Critical couplings of the tail 1/r⁸ with interior 2 − r, from Birman–Schwinger traces

In the continuum in three dimensions, H = −∇² − g v(r) (ħ = 1, mass ½), with v(r) = 2 − r for r < 1 and v(r) = 1/r⁸ beyond. Bound states with ℓ = 0 appear at couplings g₁ < g₂ < …. Bound the first two from the sums Tₙ = Σⱼ gⱼ⁻ⁿ, then repeat for ℓ = 1 and for ℓ = 2.

Bounds are rounded outwards (lower ones down, upper ones up). Percentages come from the printed numbers.

At zero energy and r < 1 the radial function is f, with f″ + 2f′/r = −g v f and f(0) = 1, and for r > 1 the decaying radial function is h/r, with h″ = −g v h and h(∞) = 1. They match when the Jost function D(g) = f h + (f′h − f h′), at r = 1, vanishes. In f = Σ(−g)ⁿfₙ and h = Σ(−g)ⁿhₙ, each order multiplies by v and then turns r^p into r^(p+2)/((p + 2)(p + 3)) inside, and r^(−p) into r^(2−p)/((p − 2)(p − 1)) outside. With D = Σ(−g)ⁿdₙ:

f₁ = r²/3 − r³/12 and h₁ = 1/(42r⁶), so at r = 1, f₁ = 1/4, f₁′ = 5/12, h₁′ = −1/7
d₁ = 2/3 + 1/6 = 5/6 ≈ 0.8333333
f₂ = r⁴/30 − r⁵/60 + r⁶/504 and h₂ = 1/(6552r¹²), so at r = 1, f₂ = 47/2520, f₂′ = 13/210, h₂′ = −1/546
d₂ = 29/360 + 13/252 + 1/504 = 169/1260 ≈ 0.1341270
f₃ = r⁶/630 − r⁷/840 + 13r⁸/45360 − r⁹/45360 and h₃ = 1/(2240784r¹⁸), so at r = 1, f₃ = 1/1512, f₃′ = 149/45360, h₃′ = −1/124488
d₃ = 179/45360 + 97/21168 + 11/19656 + 1/117936 = 37549/4127760 ≈ 0.009096701
d₄ ≈ 0.0003412674, d₅ ≈ 8.145333×10⁻⁶

Decimals are shown rounded, and later steps use unrounded values. D is the determinant Π(1 − g/gⱼ) of a positive kernel, so T₁ = d₁, T₂ = d₁T₁ − 2d₂, and so on by Newton's identities:

T₂ = 25/36 − 169/630 = 179/420 ≈ 0.4261905
T₃ = 179/504 − 169/1512 + 37549/1375920 = 41381/152880 ≈ 0.2706763
T₄ = 41381/183456 − 30251/529200 + 37549/4953312 − 7065889/5176211040 ≈ 0.1746155
T₅ ≈ 0.1128412

Positivity means Tₙ^(−1/n) < g₁ < Tₙ₋₁/Tₙ. By Bonferroni's inequalities, the first zero of D cut off at order n is a lower bound for odd n and an upper one for even n. A validated node count gives 1.54706851 < g₁ < 1.54706852, and brackets give each printed bound's relative error, from the middle of that interval.

n | Tₙ^(−1/n) | Tₙ₋₁/Tₙ | zero at order n
1 | 1.20 (22%) | none | 1.20 (22%)
2 | 1.531 (1.0%) | 1.96 (27%) | 1.626 (5.1%)
3 | 1.5459 (0.076%) | 1.575 (1.8%) | 1.5431 (0.26%)
4 | 1.54696 (0.0070%) | 1.5502 (0.20%) | 1.54722 (0.0098%)
5 | 1.547057 (0.00074%) | 1.54745 (0.025%) | 1.5470647 (0.00025%)

Four traces also define a 2×2 Ritz problem, (T₁ − gT₂)(T₃ − gT₄) = (T₂ − gT₃)², or g² − 26.13440g + 38.07092 = 0. Its roots G₁ ≈ 1.54849 and G₂ ≈ 24.586 give g₁ ≤ 1.5485, 2.2 times closer than T₃/T₄, and g₂ ≤ 24.6. Taking G₂⁻⁴ ≈ 2.74×10⁻⁶ out of T₄ raises that trace's bound from 1.546960 to g₁ ≥ 1.546966, which removes 5.5% of its error. Taking G₁⁻² ≈ 0.41705 out of T₂ gives g₂ ≥ 10.4, which is 14% below the node count's g₂ ≈ 12.039.

For ℓ = 1, the divisors are (p + 2)(p + 5) and (p − 2)(p + 1), and D = f h + (f′h − f h′)/3:
f₁ = r²/5 − r³/18 and h₁ = 1/(54r⁶), so at r = 1, f₁ = 13/90, f₁′ = 7/30, h₁′ = −1/9
d₁ = 2/9 + 1/18 = 5/18 ≈ 0.2777778
f₂ = r⁴/70 − 7r⁵/900 + r⁶/972 and h₂ = 1/(9720r¹²), so at r = 1, f₂ = 641/85050, f₂′ = 277/11340, h₂′ = −1/810
d₂ = 127/8100 + 23/2430 + 1/1944 = 1247/48600 ≈ 0.02565844
f₃ = r⁶/1890 − 47r⁷/110250 + 239r⁸/2138400 − r⁹/104976 and h₃ = 1/(3674160r¹⁸), so at r = 1, f₃ ≈ 0.000205036, f₃′ = 112139/112266000, h₃′ = −1/204120
d₃ = 138367/257191200 + 5231/9185400 + 1/12150 + 1/524880 = 306493/257191200 ≈ 0.001191693
d₄ ≈ 0.00003345047
T₂ = 25/324 − 1247/24300 = 157/6075 ≈ 0.02584362
T₃ = 157/21870 − 1247/174960 + 306493/85730400 = 310903/85730400 ≈ 0.003626520
T₄ ≈ 0.0010073666 − 0.0006631069 + 0.0003310259 − 0.0001338019 ≈ 0.0005414837
Then g² − 67.30721g + 403.0542 = 0, so 6.555 ≤ g₁ ≤ 6.645 and, from T₂, 17.7 ≤ g₂ ≤ 60.7.

For ℓ = 2, the divisors are (p + 2)(p + 7) and (p − 2)(p + 3), and D = f h + (f′h − f h′)/5:
f₁ = r²/7 − r³/24 and h₁ = 1/(66r⁶), so at r = 1, f₁ = 17/168, f₁′ = 9/56, h₁′ = −1/11
d₁ = 2/15 + 1/30 = 1/6 ≈ 0.1666667
f₂ = r⁴/126 − 19r⁵/4200 + r⁶/1584 and h₂ = 1/(13464r¹²), so at r = 1, f₂ = 1121/277200, f₂′ = 179/13860, h₂′ = −1/1122
d₂ = 167/25200 + 107/27720 + 1/3960 = 2977/277200 ≈ 0.01073954
f₃ = r⁶/4158 − 107r⁷/529200 + 401r⁸/7207200 − r⁹/199584 and h₃ = 1/(5574096r¹⁸), so at r = 1, f₃ = 20191/227026800, f₃′ = 1321/3088800, h₃′ = −1/309672
d₃ = 30469/174636000 + 2273/13068000 + 79/2827440 + 1/1211760 ≈ 0.0003771735
d₄ ≈ 8.417702×10⁻⁶
T₂ = 1/36 − 2977/138600 = 97/15400 ≈ 0.006298701
T₃ = 97/92400 − 2977/1663200 + 1231733/1088564400 = 284029/725709600 ≈ 0.0003913811
T₄ ≈ 0.00006523018 − 0.00006764514 + 0.00006286225 − 0.00003367081 ≈ 0.00002677648
Then g² − 129.0584g + 1651.163 = 0, so 13.902 ≤ g₁ ≤ 14.41 and, from T₃, 26.0 ≤ g₂ ≤ 114.7.

In these two cases node counts give g₁ ≈ 6.5674 and 13.988, and g₂ ≈ 22.762 and 35.998, so g₂/g₁ goes from 7.78 to 3.47 and 2.57. Bargmann's 1/T₁ now falls short of g₁ by 45% and 57%, and T₂^(−1/2) by 5.3% and 9.9%. These intervals don't order the second ℓ = 0 level and the first ℓ = 2 level, which the node count puts at g ≈ 12.039 and 13.988.